¹⁴⁴Sn in the f7/2–p3/2–p1/2–h9/2–f5/2 shell model with a surface delta force

¹⁴⁴Sn is modelled as twelve neutrons outside an inert ¹³²Sn core, in the finite basis of the orbits 1f7/2, 2p3/2, 2p1/2, 0h9/2 and 1f5/2 at ε = 0, 0.9, 1.4, 1.6 and 2 MeV. They interact only through the surface delta force −4πA δ(Ω₁₂), with all radial integrals set to 1 and A = 0.2 MeV. Bound the ground-state energy E, the lowest of 5,582,751 levels.

After allowing for any numerical error, bounds are rounded outwards (lower ones down, upper ones up). Gaps come from the printed numbers, and each set of other percentages is rounded to sum to 100%, counting any unlisted rest.

Some diagonal elements of the interaction V, in MeV:
f7/2–f7/2, J = 0, 2, 4, 6: −0.80, −0.19, −0.09, −0.05
f7/2–p3/2, J = 2…5: −0.41, 0, −0.13, 0
f7/2–p1/2, J = 3, 4: 0, −0.18
p3/2–p3/2, J = 0, 2: −0.40, −0.08
p3/2–p1/2, J = 1, 2: 0, −0.16
p1/2–p1/2, J = 0: −0.20
Between J = 0 pairs in f7/2, p3/2, p1/2, h9/2, f5/2, V ≈ [−0.80, −0.57, −0.40, −0.89, −0.69; −0.57, −0.40, −0.28, −0.63, −0.49; −0.40, −0.28, −0.20, −0.45, −0.35; −0.89, −0.63, −0.45, −1.00, −0.77; −0.69, −0.49, −0.35, −0.77, −0.60].

Average over all determinants of (f7/2)⁸ (p3/2)⁴. Pair counts times means of the unrounded V are 28·(−0.114) for f7/2–f7/2, 32·(−0.100) for f7/2–p3/2 and 6·(−0.133) for p3/2–p3/2. With Σε = 3.6, this centroid gives E ≤ −3.59.

H is the sum over 66 pairs of V + (ε₁ + ε₂)/11, whose lowest eigenvalues are at least −2.799 (J = 0), −1.963 (J = 2), −1.285 (J = 4) and −0.683 (J = 6). So E ≥ 66·(−2.799) ≥ −184.74. By Yang's bound one pair state holds at most 12·20/(2·30) = 4 pairs, so filling the multiplets gives E ≥ 4·(−2.799) + 20·(−1.963) + 36·(−1.285) + 6·(−0.683) ≥ −100.82.

Minimizing ⟨H⟩ over two-body density matrices that obey necessary conditions gives a lower bound. Coupled to good angular momentum, the matrix has 241 entries. D, Q and G require ⟨O†O⟩ ≥ 0 for O = aa, a†a† and a†a, and T1 and T2 require ⟨O†O + OO†⟩ ≥ 0 for a†a†a† and a†a†a, in blocks labelled by the rank of O. Where a row's optimum clearly violates a block not yet imposed, one is named.
conditions | blocks, largest size | E ≥ | gap | violated eigenvalue | time
D | 9, 11 | −184.68 | 4875% | G(1): −4.6 | 60 ms
DQ | 18, 11 | −184.68 | 4875% | G(1): −4.6 | 0.2 s
DG | 19, 20 | −8.05 | 23% | Q(0): −0.21 | 0.4 s
DQG | 28, 20 | −7.97 | 20% | T2(3/2): −0.087 | 0.5 s
+T1 | 40, 65 | −7.86 | 17% | T2(9/2): −0.056 | 4 s
+T2 | 53, 204 | −7.48 | 6.9% | – | 71 s
From above, Hartree–Fock (0.2 s) gives −3.59 and seniority 0 (90 states, 0.2 s) gives −7.23. So −7.48 ≤ E ≤ −7.23 MeV, with the lower bound from the +T2 row, whose own certificate isn't printed. Gaps to that upper bound are shares of 3.64 MeV, the trial state's gain below the centroid, and include that state's own error.

In the trial state, the DQG certificate's squares make up its gap of 0.74 MeV (G 49%, D 31%, Q 20%). Of its 10 G blocks, these matter most. Listed, from unrounded values, are the lowest eigenvalue at the DQ optimum, the MeV lost if the block is dropped, its squares' value in the trial state, and the main transitions in its leading square.
block | eigenvalue | loss | value | transitions
(1) | −4.59 | 9.8 | 0.03 | 31% h9/2→f7/2, 16% h9/2→h9/2, 15% f7/2→f7/2
(3) | −4.59 | 6.1 | 0.05 | 19% h9/2→p3/2, 12% h9/2→h9/2, 10% h9/2→f7/2
(5) | −4.59 | 1.9 | 0.01 | 18% f5/2→f5/2, 16% h9/2→h9/2, 15% f5/2→h9/2
(2) | −4.33 | 0.25 | 0.18 | 22% h9/2→f7/2, 14% f5/2→f7/2, 10% f5/2→p3/2
(4) | −4.33 | 0.23 | 0.07 | 19% h9/2→f7/2, 17% f5/2→f7/2, 13% f5/2→p3/2
(6) | −4.15 | 0.097 | 0.02 | 33% f5/2→f7/2, 29% h9/2→f7/2, 20% h9/2→p3/2
(7) | −4.59 | 0.076 | <0.001 | 46% f5/2→h9/2, 28% h9/2→f5/2, 26% h9/2→h9/2

The orbits' occupations (uncertified), and the number of pairs in the fullest J = 0 state, with I the total spin:
optimum | f7/2 | p3/2 | p1/2 | h9/2 | f5/2 | pairs | ⟨I²⟩
DQ | 3.67 | 1.64 | 0.77 | 3.76 | 2.16 | 66.00 | −1765.7
DQG | 6.68 | 2.30 | 0.45 | 1.81 | 0.75 | 2.48 | 0.1
+T1 | 6.68 | 2.21 | 0.47 | 1.90 | 0.74 | 2.66 | 0.3
+T2 | 6.59 | 2.16 | 0.51 | 1.99 | 0.75 | 2.73 | 1.4
Hartree–Fock | 8.00 | 4.00 | 0 | 0 | 0 | 1.00 | 0
seniority 0 | 6.34 | 1.94 | 0.56 | 2.26 | 0.90 | 3.12 | 0

With ⟨H⟩ ≤ −7.22 (just above the upper bound) added, the last rung proves that the lowest state has, on average, 5.62 to 7.37 nucleons in f7/2, 1.23 to 3.04 in p3/2, 0.08 to 1.17 in p1/2, 1.02 to 3.05 in h9/2 and 0.25 to 1.49 in f5/2. So p3/2 holds at least 0.96 fewer than the 4 of simple filling.